Band minimum with Rashba spin–orbit coupling, in a hexagonal lattice with plane group p6mm

A spin-½ particle in the infinite plane has H = p² + 0.8 p₁σy − 0.8 p₂σx + V, where p₁ and p₂ are the components of −i∇ along ∇x and across it (on the side of ∇y), and

V = 0.6 C₁ − 0.3 C₂
C₁ = cos(2x − y) + cos(x − 2y) + cos(x + y)
C₂ = cos(4x − 3y) + cos(4x − y) + cos(3x − 4y) + cos(3x + y) + cos(x − 4y) + cos(x + 3y)

The coordinates are the phases bᵢ·r of the cell's reciprocal basis, so ∇² = ∂x² + ∂x∂y + ∂y², with energies in units of ħ²b₁²/2m. Reciprocal vectors G = (h, j) have integer entries, and |G|² = h² + hj + j². Bound its least energy E₁ over all Bloch vectors.

Bounds are rounded outwards (lower ones down, upper ones up), and squared distances are rounded up. Percentages come from the printed numbers.

Term by term V ≥ −(0.6×3 + 0.3×6) = −3.6, and subdividing the cell proves V ≥ v = −1.43. First bound E₀, the least energy of p² + V, whose eigenfunction is positive and so fully symmetric.

function | t = p² | mean square
f₁ = 1 | 0 | 1
f₂ = cos(2x − y) + cos(x − 2y) + cos(x + y) | 3 | 3/2
f₃ = cos 2x + cos 2y + cos(2x − 2y) | 4 | 3/2
f₄ = cos(3x − 2y) + cos(3x − y) + cos(2x − 3y) + cos(2x + y) + cos(x − 3y) + cos(x + 2y) | 7 | 3
f₅ = cos 3x + cos 3y + cos(3x − 3y) | 9 | 3/2
f₆ = cos(4x − 2y) + cos(2x − 4y) + cos(2x + 2y) | 12 | 3/2
f₇ = cos(4x − 3y) + cos(4x − y) + cos(3x − 4y) + cos(3x + y) + cos(x − 4y) + cos(x + 3y) | 13 | 3
f₈ = cos(5x − 3y) + cos(5x − 2y) + cos(3x − 5y) + cos(3x + 2y) + cos(2x − 5y) + cos(2x + 3y) | 19 | 3
f₉ = cos 5x + cos 5y + cos(5x − 5y) | 25 | 3/2
f₁₀ = cos(6x − 4y) + cos(6x − 2y) + cos(4x − 6y) + cos(4x + 2y) + cos(2x − 6y) + cos(2x + 4y) | 28 | 3

C₁f₁ = f₂
C₂f₁ = f₇
Vf₁ = 0.6 f₂ − 0.3 f₇
C₁f₂ = (3/2) f₁ + f₂ + f₅ + (1/2) f₆
C₂f₂ = f₃ + (1/2) f₄ + (1/2) f₇ + (1/2) f₈ + f₉ + (1/2) f₁₀
Vf₂ = 0.9 f₁ + 0.6 f₂ − 0.3 f₃ − 0.15 f₄ + 0.6 f₅ + 0.3 f₆ − 0.15 f₇ − 0.15 f₈ − 0.3 f₉ − 0.15 f₁₀

Orthogonal to f₁ and f₂, p² + V ≥ t + v ≥ 1 − 1.43 = −0.43. So E = −0.431 is a lower bound if the Schur complement of p² + V − E on f₁ and f₂ is nonnegative. Each other function lowers that by at most the product of its couplings over t + v − E, which leaves [[a, b], [b, c]], with
a = 0.431 − 0.27/12.001 ≥ 0.4085
c = 6.0465 − 0.135/3.001 − 0.0675/6.001 − 0.54/8.001 − 0.135/11.001 − 0.0675/12.001 − 0.0675/18.001 − 0.135/24.001 − 0.0675/27.001 ≥ 5.893
|b| = |0.9 − 0.135/12.001| ≤ 0.8888
As a > 0 and ac ≥ b², E₀ ≥ −0.431. From above, f₁ + u f₂ has energy (1.8 u + 5.4 u²)/(1 + 1.5 u²), and u = −0.16 gives E₀ ≤ −0.144. More functions give −0.1645 ≤ E₀ ≤ −0.1644.

Without V the least energy is min [p² − 0.8 |p|] = −0.16, so E₁ ≥ −1.590. Multiplying the minimizing spinor plane wave by that eigenfunction gives E₁ ≤ E₀ − 0.16 ≤ −0.324. Completing squares, H = (p₁ + 0.4σy)² + (p₂ − 0.4σx)² − 0.32 + V. A gauge field, even a matrix one, can't bring the kinetic energy below that of the spinor's modulus, so this diamagnetic inequality gives E₁ ≥ E₀ − 0.32 ≥ −0.485. Or give a share s of p² to the spin terms and the rest to V, and add the two parts' least energies. These rows include the best of s = 0.1, 0.2, …, 0.9:

s | spin part ≥ | lattice part ≥ | E₁ ≥
0.4 | −0.400 | −0.244 | −0.644
0.6 | −0.267 | −0.321 | −0.588
0.8 | −0.200 | −0.480 | −0.680

V's symmetries, with the spin turned to match, and time reversal leave 1/12 of the zone, a triangle with corners Γ = (0, 0), M = (1/2, 0) and K = (1/3, 1/3). Keep 218 spinor waves, and use H ≥ p² − 0.8 |p| − 1.43 on the rest, with |p| ≥ |G| − max |k|, in a Schur complement at energy 0.4, to get a lower matrix. Cut the domain into cells, and let μ be the lower matrix's least eigenvalue at k, which is at most the lowest band there. For any point c, μ − |k − c|² is concave in k, so its least value at the corners bounds the whole cell. With rounded entries, eight triangles give E₁ ≥ −0.346:

corners | μ there | c | squared distance to c | least difference
Γ, (1/4, 0), (1/6, 1/6) | −0.191, −0.316, −0.326 | (0.19, 0.12) | 0.074, 0.011, 0.002 | −0.328
(1/6, 1/6), (1/3, 1/12), (1/4, 1/4) | −0.326, −0.338, −0.337 | (0.29, 0.16) | 0.015, 0.005, 0.007 | −0.344
(1/4, 0), (1/3, 1/12), (1/6, 1/6) | −0.316, −0.338, −0.326 | (0.3, 0.1) | 0.018, 0.001, 0.014 | −0.340
(1/4, 0), M, (1/3, 1/12) | −0.316, −0.331, −0.338 | (0.39, 0.03) | 0.025, 0.010, 0.004 | −0.342
(1/4, 1/4), (1/3, 1/12), (1/3, 5/24) | −0.337, −0.338, −0.333 | (0.29, 0.16) | 0.007, 0.005, 0.007 | −0.344
(1/4, 1/4), (1/3, 5/24), K | −0.337, −0.333, −0.311 | (0.26, 0.25) | 0.001, 0.005, 0.019 | −0.338
(1/3, 1/12), (5/12, 1/6), K | −0.338, −0.327, −0.311 | (0.33, 0.15) | 0.005, 0.010, 0.035 | −0.346
(1/3, 1/12), M, (5/12, 1/6) | −0.338, −0.331, −0.327 | (0.39, 0.07) | 0.003, 0.010, 0.013 | −0.341

Ritz's value at (13/32, 0), found by the bisection below, gives E₁ ≤ −0.337787. The slack is the distance to the best upper bound, as a share of E₀ − E₁ ≈ 0.173. Now bisect the worst cell repeatedly, each half keeping its parent's bound if that is better. Here the corner values and distances aren't rounded.

method | E₁ ≥ | slack | time
diamagnetic | −0.485 | 85% | –
sharing, s = 0.6 | −0.588 | 145% | –
one triangle | −0.355 | 9.9% | 54 ms
eight triangles | −0.3424 | 2.7% | 0.6 s
30 triangles | −0.33841 | 0.36% | 2.2 s
120 triangles | −0.337802 | 0.0087% | 9.4 s

So −0.337802 ≤ E₁ ≤ −0.337787. At Γ the band is at least −0.191, so the minimum isn't there. The spin terms gain between 1.08 and 1.09 times what they do without V. At other couplings:

spin–orbit terms times | E₀ − E₁ | without V | a near-best k
0.5 | [0.042, 0.043] | 0.040 | (0.15, 0.08)
1 | [0.173, 0.174] | 0.160 | (0.41, 0)
1.5 | [0.408, 0.409] | 0.360 | (0.30, 0)